Ground-state bootstrap of a chain of double wells

On the whole of ℝ³, with ħ = 1, H = ½(p_x² + p_y² + p_z²) + V and
  V = −0.5(x² + y² + z²) + (x⁴ + y⁴ + z⁴) + 2(x − y)² + (y − z)² − 0.1(x + y + z).
Bound the ground energy E₀ on both sides.

Bounds, including derived ones, are rounded outwards (lower ones down, upper ones up). Widths, growth factors and percentages come from the printed numbers, and keep two significant digits.

Expanded, V = x⁴ + y⁴ + z⁴ + 1.5x² − 4xy + 2.5y² − 2yz + 0.5z² − 0.1x − 0.1y − 0.1z. The partial derivatives of V are
  V_x = 4x³ + 3x − 4y − 0.1
  V_y = 4y³ − 4x + 5y − 2z − 0.1
  V_z = 4z³ − 2y + z − 0.1
Stationarity, ⟨[H, O]⟩ = 0, gives
  O = xp_x: ⟨p_x²⟩ = 4⟨x⁴⟩ + 3⟨x²⟩ − 4⟨xy⟩ − 0.1⟨x⟩
  O = yp_y: ⟨p_y²⟩ = 4⟨y⁴⟩ − 4⟨xy⟩ + 5⟨y²⟩ − 2⟨yz⟩ − 0.1⟨y⟩
  O = zp_z: ⟨p_z²⟩ = 4⟨z⁴⟩ − 2⟨yz⟩ + ⟨z²⟩ − 0.1⟨z⟩
  O = p_x: 4⟨x³⟩ + 3⟨x⟩ − 4⟨y⟩ − 0.1 = 0
  O = p_y: 4⟨y³⟩ − 4⟨x⟩ + 5⟨y⟩ − 2⟨z⟩ − 0.1 = 0
So E₀ = ⟨ε⟩, with ε = 3x⁴ + 3y⁴ + 3z⁴ + 3x² − 8xy + 5y² − 4yz + z² − 0.15x − 0.15y − 0.15z.

Every state has ⟨O†O⟩ ≥ 0, and the ground state also has ⟨O†[H, O]⟩ ≥ 0, as O cannot lower its energy. For O = ∂_x + W, with a polynomial W, these are ⟨P⟩ ≥ 0 and ⟨N⟩ ≥ 0, where
  P = xV_x + W² − W_x, N = ½V_xx − 2WV_x + 0.5|∇W|², and likewise in the other variables.

From below:
  O = ∂_x − 0.1 + 1.9x − y − 0.2z + 0.1x²: P₁ = 4.01x⁴ + 0.38x³ − 0.2x²y − 0.04x²z + 6.59x² − 7.8xy − 0.76xz + y² + 0.4yz + 0.04z² − 0.68x + 0.2y + 0.04z − 1.89
  O = ∂_y − 0.1 − x + 2.3y − 0.6z + 0.1y²: P₂ = 4.01y⁴ − 0.2xy² + 0.46y³ − 0.12y²z + x² − 8.6xy + 1.2xz + 10.27y² − 4.76yz + 0.36z² + 0.2x − 0.76y + 0.12z − 2.29
  O = ∂_z − 0.1 − 0.2x − 0.6y + 1.5z + 0.1z²: P₃ = 4.01z⁴ − 0.04xz² − 0.12yz² + 0.3z³ + 0.04x² + 0.24xy − 0.6xz + 0.36y² − 3.8yz + 3.23z² + 0.04x + 0.12y − 0.6z − 1.49
  ε − 0.5P₁ − 0.5P₂ − 0.5P₃ = 0.995x⁴ + 0.995y⁴ + 0.995z⁴ − 0.19x³ + 0.1x²y + 0.02x²z + 0.1xy² + 0.02xz² − 0.23y³ + 0.06y²z + 0.06yz² − 0.15z³ − 0.815x² + 0.08xy + 0.08xz − 0.815y² + 0.08yz − 0.815z² + 0.07x + 0.07y + 0.07z + 2.835
This equals 2.23 + vᵀGv, where the positive pivots of G's Gaussian elimination show that it is a sum of squares:
  v = (z², y², x², z, y, x, 1), G = [0.995, 0, 0, −0.075, 0.03, 0.01, −0.435; 0, 0.995, 0, 0.03, −0.115, 0.05, −0.443; 0, 0, 0.995, 0.01, 0.05, −0.095, −0.44; −0.075, 0.03, 0.01, 0.055, 0.04, 0.04, 0.035; 0.03, −0.115, 0.05, 0.04, 0.071, 0.04, 0.035; 0.01, 0.05, −0.095, 0.04, 0.04, 0.065, 0.035; −0.435, −0.443, −0.44, 0.035, 0.035, 0.035, 0.605], pivots ≈ 1.0, 1.0, 1.0, 0.048, 0.012, 0.0065, 0.014
Hence E₀ ≥ 2.23.

From above:
  O = ∂_x + 3.1x − 0.1y: N₄ = −24.8x⁴ + 0.8x³y − 12.6x² + 25.4xy − 0.8y² + 0.62x − 0.02y + 6.31
  O = ∂_y − 0.1x + 3.3y − 0.1z: N₅ = 0.8xy³ − 26.4y⁴ + 0.8y³z − 0.8x² + 27.4xy − 1.2xz − 27y² + 14.2yz − 0.4z² − 0.02x + 0.66y − 0.02z + 7.955
  O = ∂_z − 0.1y + 2.8z: N₆ = 0.8yz³ − 22.4z⁴ − 0.4y² + 11.4yz + 0.4z² − 0.02y + 0.56z + 4.425
  −ε − 0.16N₄ − 0.15N₅ − 0.17N₆ − 0.04V_x − 0.04V_y − 0.04V_z = 0.968x⁴ − 0.128x³y − 0.12xy³ + 0.96y⁴ − 0.12y³z − 0.136yz³ + 0.808z⁴ − 0.16x³ − 0.16y³ − 0.16z³ − 0.864x² − 0.174xy + 0.18xz − 0.754y² − 0.068yz − 1.008z² + 0.0938x + 0.0976y + 0.0978z − 2.9431
This is −3.84 plus a sum of squares, whose exact Gram matrix has size 9.
Hence E₀ ≤ 3.84.

Give weight 1 to x, y and z and weight 2 to each momentum. Both conditions, for all O up to a total weight, and stationarity, for products of two such O, form a semidefinite program in the moments. Its least and greatest ⟨H⟩ bound E₀, and its duals are checked exactly. The width between the bounds is relative to the zero-point energy, E₀ − min V ≈ 3.21.

constraints | free moments | lower | upper | width | seconds
⟨V⟩ with position moments only | 34 | −0.3444 | none | — | 0.03
weight 2, without ⟨O†[H, O]⟩ ≥ 0 | 28 | 2.37 | none | — | 0.04
weight 2 (13 operators) | 46 | 2.37 | 3.65 | 0.40 | 0.08
weight 3 (32 operators) | 134 | 2.8662 | 2.916 | 0.016 | 1
weight 4 (71 operators) | 263 | 2.870043 | 2.87055 | 1.6×10⁻⁴ | 19

Trial states give E₀ ≤ 3.08 (Hartree product) and E₀ ≤ 2.870066 (24 oscillator states a variable). The bootstrap's upper bound passes the first at weight 3.

With constraints left out at weight 3, each bound's distance from the opposite end of the best interval, [2.870043, 2.870066], grows by the factor in brackets:

restriction | lower | upper
no O above weight 2 mixes variables | 2.859 (×2.9) | 2.943 (×1.6)
⟨O†O⟩ only without momenta | 1.47 (×360) | 3.42 (×12)
⟨O†O⟩ only to weight 2 | 2.37 (×130) | 3.65 (×17)
no O of weight 3 acts on x | 2.71 (×41) | 3.14 (×5.9)
no O of weight 3 acts on z | 2.69 (×47) | 3.18 (×6.7)

The same constraints bound other means. The further columns are uncertified.

mean of | certified at weight 3 | a loose optimum at weight 2, without ⟨O†[H, O]⟩ ≥ 0 | Hartree product state
x | [0.046, 0.076] | 0.029 | 0.072
y | [0.047, 0.077] | 0.029 | 0.073
z | [0.042, 0.075] | 0.027 | 0.065
x² | [0.250, 0.266] | 0.38 | 0.22
y² | [0.229, 0.243] | 0.35 | 0.19
z² | [0.267, 0.285] | 0.41 | 0.26
xy | [0.085, 0.100] | 0.20 | 0.0052
yz | [0.056, 0.071] | 0.16 | 0.0047
xz | [0.029, 0.046] | 0.12 | 0.0047

The variance of z is at least 0.261, so the dipole sum rule makes its polarizability at least 4 × 0.261² ≥ 0.272. A Gaussian with variances 0.21, 0.19 and 0.25, centred at (0.07, 0.07, 0.06), gives E₀ ≤ 3.087, above the best upper bound by 6.8% of the zero-point energy. The harmonic approximation min V + ½Σω, with min V ≈ −0.344 and ω ≈ 1.60, 2.26, 3.47, gives 3.321, which is provably too high.